Spin-1 Ising chain, with J₁, J₂, K₂, L, W and D

An infinite chain has spins S = 0 or ±1. The energy is the sum over i of w = J₁Sᵢ₋₁Sᵢ + J₂Sᵢ₋₂Sᵢ + K₂Sᵢ₋₂²Sᵢ² + LSᵢ₋₂Sᵢ₋₁²Sᵢ + WSᵢ₋₂Sᵢ₋₁Sᵢ + DSᵢ². Bound the least energy per site, E₀, over all sequences, for (J₁, J₂, K₂, L, W, D) = (2, 5, 4, −1, 3, 1), (2, −2, 3, 2, −2, −2) and (3, −6, −3, 6, −7, 7).

A sequence is a walk v → v′ on 9 states, the last two symbols, and w(x) is the cost of appending x. For any function u, u(v′) − u(v) telescopes, so E₀ ≥ min [w + u(v′) − u(v)] over all steps. Any cycle's mean cost is an upper bound, and the best u reaches the minimum mean cycle.

For (2, 5, 4, −1, 3, 1), no step is cheaper than appending − to ++, so E₀ ≥ −2 − 5 + 4 + 1 − 3 + 1 = −4. Howard's policy iteration chooses one step p from each state, at first the cheapest. It keeps the best cycle, reroutes the states that miss it, and solves u(v) = w − (cycle mean) + u(v′) along p. The next round takes the steps of least w + u(v′). The table gives each round's p, after rerouting, and its u.

v | w(+) | w(0) | w(−) | p₁ | u₁ | p₂ | u₂ | p₃ | u₃ | p₄ | u₄
++ | 14 | 0 | −4 | − | −11/3 | − | 0 | − | 0 | − | 0
+0 | 10 | 0 | 0 | − | −11/3 | − | 1 | − | 8/7 | − | 8/7
+− | 4 | 0 | 6 | 0 | 0 | 0 | 10/3 | 0 | 23/7 | 0 | 23/7
0+ | 3 | 0 | −1 | − | −2/3 | 0 | 5/3 | 0 | 13/7 | 0 | 13/7
00 | 1 | 0 | 1 | − | −8/3 | − | 2 | − | 15/7 | − | 15/7
0− | −1 | 0 | 3 | + | −4 | + | 1/3 | + | 3/7 | + | 3/7
−+ | 0 | 0 | 10 | + | −10/3 | + | 2/3 | + | 5/7 | + | 5/7
−0 | 0 | 0 | 10 | + | −1/3 | 0 | 8/3 | + | 18/7 | + | 18/7
−− | 2 | 0 | 8 | 0 | 0 | + | 10/3 | + | 24/7 | 0 | 23/7

Gaps are relative to the full range of the energy per site, from the minimum to the maximum mean cycle, 103/7.
Round 1: repeating (0+−) gives E₀ ≤ −1/3. The worst step, 0+ → +0, gives E₀ ≥ −11/3 + 2/3 = −3, a gap of 18%.
Round 2: repeating (−00−++) gives E₀ ≤ −2/3. The worst step, −0 → 0+, gives E₀ ≥ 5/3 − 8/3 = −1, a gap of 2.3%.
Round 3: repeating (−0+0−++) gives E₀ ≤ −5/7. The worst step, −− → −0, gives E₀ ≥ 18/7 − 24/7 = −6/7, a gap of 0.97%.
Round 4: repeating (−0+0−++) gives E₀ ≤ −5/7. Take u = u₄. Then no excess Δ = w + u(v′) − u(v) + 5/7 is negative:

v | u | Δ(+) | Δ(0) | Δ(−)
++ | 0 | 103/7 | 13/7 | 0
+0 | 8/7 | 80/7 | 12/7 | 0
+− | 23/7 | 15/7 | 0 | 47/7
0+ | 13/7 | 13/7 | 0 | 8/7
00 | 15/7 | 10/7 | 5/7 | 0
0− | 3/7 | 0 | 20/7 | 46/7
−+ | 5/7 | 0 | 8/7 | 93/7
−0 | 18/7 | 0 | 2/7 | 60/7
−− | 23/7 | 1/7 | 0 | 61/7

Δ vanishes along 0− → −+ → ++ → +− → −0 → 0+ → +0 → 0−, which repeats (++−0+0−), so E₀ = (4K₂ + 5D − J₁ − 4J₂ − 2L − 2W)/7 = −5/7. No other cycle ties. A cheapest fault, …(++−0+0−) ++−00− (++−0+0−)…, pays 2/7 on −0 → 00. Now vary J₂ alone. As E₀ is concave, certificates at the crossings and limits (not shown) prove the whole table.

a ground state | E₀ | range
(+−) | 2 + J₂ | J₂ ≤ −11/4
(+00+−) | (J₂ − 1)/5 | −11/4 ≤ J₂ ≤ 1
(0) | 0 | 1 ≤ J₂ ≤ 3
(++−00−) | (3 − J₂)/3 | 3 ≤ J₂ ≤ 24/5
(++−0+0−) | (15 − 4J₂)/7 | 24/5 ≤ J₂ ≤ 9
(++−−) | 6 − J₂ | J₂ ≥ 9

For (2, −2, 3, 2, −2, −2), no step is cheaper than appending − to 0+, so E₀ ≥ −2 − 2 = −4.

v | w(+) | w(0) | w(−) | p₁ | u₁ | p₂ | u₂
++ | 1 | 0 | 1 | 0 | 1 | 0 | 1
+0 | −1 | 0 | 3 | + | −1 | + | −1
+− | 1 | 0 | 1 | 0 | 0 | 0 | 0
0+ | 0 | 0 | −4 | − | −2 | − | −2
00 | −2 | 0 | −2 | + | −2 | − | −3
0− | −4 | 0 | 0 | + | −3 | + | −3
−+ | 5 | 0 | −3 | − | −1 | − | −1
−0 | 3 | 0 | −1 | − | −2 | − | −2
−− | −3 | 0 | 5 | + | −2 | + | −2

Gaps are relative to the full range, 7.
Round 1: repeating (0−+−) gives E₀ ≤ −2. The worst step, 00 → 0−, gives E₀ ≥ −2 − 3 + 2 = −3, a gap of 14%.
Round 2: repeating (0−+−) gives E₀ ≤ −2. Take u = u₂. Then no excess Δ = w + u(v′) − u(v) + 2 is negative:

v | u | Δ(+) | Δ(0) | Δ(−)
++ | 1 | 3 | 0 | 2
+0 | −1 | 0 | 0 | 3
+− | 0 | 2 | 0 | 1
0+ | −2 | 5 | 3 | 0
00 | −3 | 1 | 2 | 0
0− | −3 | 0 | 3 | 3
−+ | −1 | 9 | 2 | 0
−0 | −2 | 5 | 1 | 0
−− | −2 | 0 | 2 | 7

Δ vanishes along 0− → −+ → +− → −0 → 0−, which repeats (+−0−), so E₀ = (2J₂ + 2K₂ + L + W + 3D − 2J₁)/4 = −2. No other cycle ties. A cheapest fault, …(+−0−) +−00− (+−0−)…, pays 1 on −0 → 00. Now vary W alone.

a ground state | E₀ | range
(+−−) | (1 + 3W)/3 | W ≤ −22/9
(+−0−) | (W − 6)/4 | −22/9 ≤ W ≤ −2/3
(+0+−0−) | −5/3 | −2/3 ≤ W ≤ 2/3
(+0+−) | (−6 − W)/4 | 2/3 ≤ W ≤ 22/9
(++−) | (1 − 3W)/3 | W ≥ 22/9

For (3, −6, −3, 6, −7, 7), no step is cheaper than appending − to −+, so E₀ ≥ −3 − 6 − 3 + 6 − 7 + 7 = −6.

v | w(+) | w(0) | w(−) | p₁ | u₁ | p₂ | u₂ | p₃ | u₃
++ | 0 | 0 | 8 | 0 | 1 | 0 | 14 | − | 12
+0 | −2 | 0 | 10 | + | 0 | + | 10 | + | 10
+− | 8 | 0 | 0 | − | −3 | − | 0 | − | 0
0+ | 10 | 0 | 4 | 0 | 1 | − | 8 | − | 8
00 | 7 | 0 | 7 | + | 9 | + | 19 | − | 17
0− | 4 | 0 | 10 | + | 6 | + | 6 | + | 6
−+ | 14 | 0 | −6 | 0 | 1 | − | −2 | − | −2
−0 | 10 | 0 | −2 | − | 5 | − | 8 | − | 8
−− | −6 | 0 | 14 | + | −4 | + | −4 | + | −4

Gaps are relative to the full range, 18.
Round 1: repeating (+0) gives E₀ ≤ −1. The worst step, −+ → +−, gives E₀ ≥ −6 − 3 − 1 = −10, a gap of 50%.
Round 2: repeating (−+−) gives E₀ ≤ −4. A worst step, ++ → +−, gives E₀ ≥ 8 − 14 = −6, a gap of 11%.
Round 3: repeating (−+−) gives E₀ ≤ −4. Take u = u₃. Then no excess Δ = w + u(v′) − u(v) + 4 is negative:

v | u | Δ(+) | Δ(0) | Δ(−)
++ | 12 | 4 | 2 | 0
+0 | 10 | 0 | 11 | 10
+− | 0 | 10 | 12 | 0
0+ | 8 | 18 | 6 | 0
00 | 17 | 2 | 4 | 0
0− | 6 | 0 | 6 | 4
−+ | −2 | 32 | 16 | 0
−0 | 8 | 14 | 13 | 0
−− | −4 | 0 | 16 | 18

Δ vanishes along −− → −+ → +− → −−, which repeats (+−−), so E₀ = (3K₂ + 3W + 3D − J₁ − J₂ − L)/3 = −4. No other cycle ties. A cheapest fault, …(+−−) +−+−− (+−−)…, pays 10 on +− → −+. Now vary L alone.

a ground state | E₀ | range
(+) | L − 6 | L ≤ 3
(+−−) | (−6 − L)/3 | 3 ≤ L ≤ 18
(++−−) | 10 − L | L ≥ 18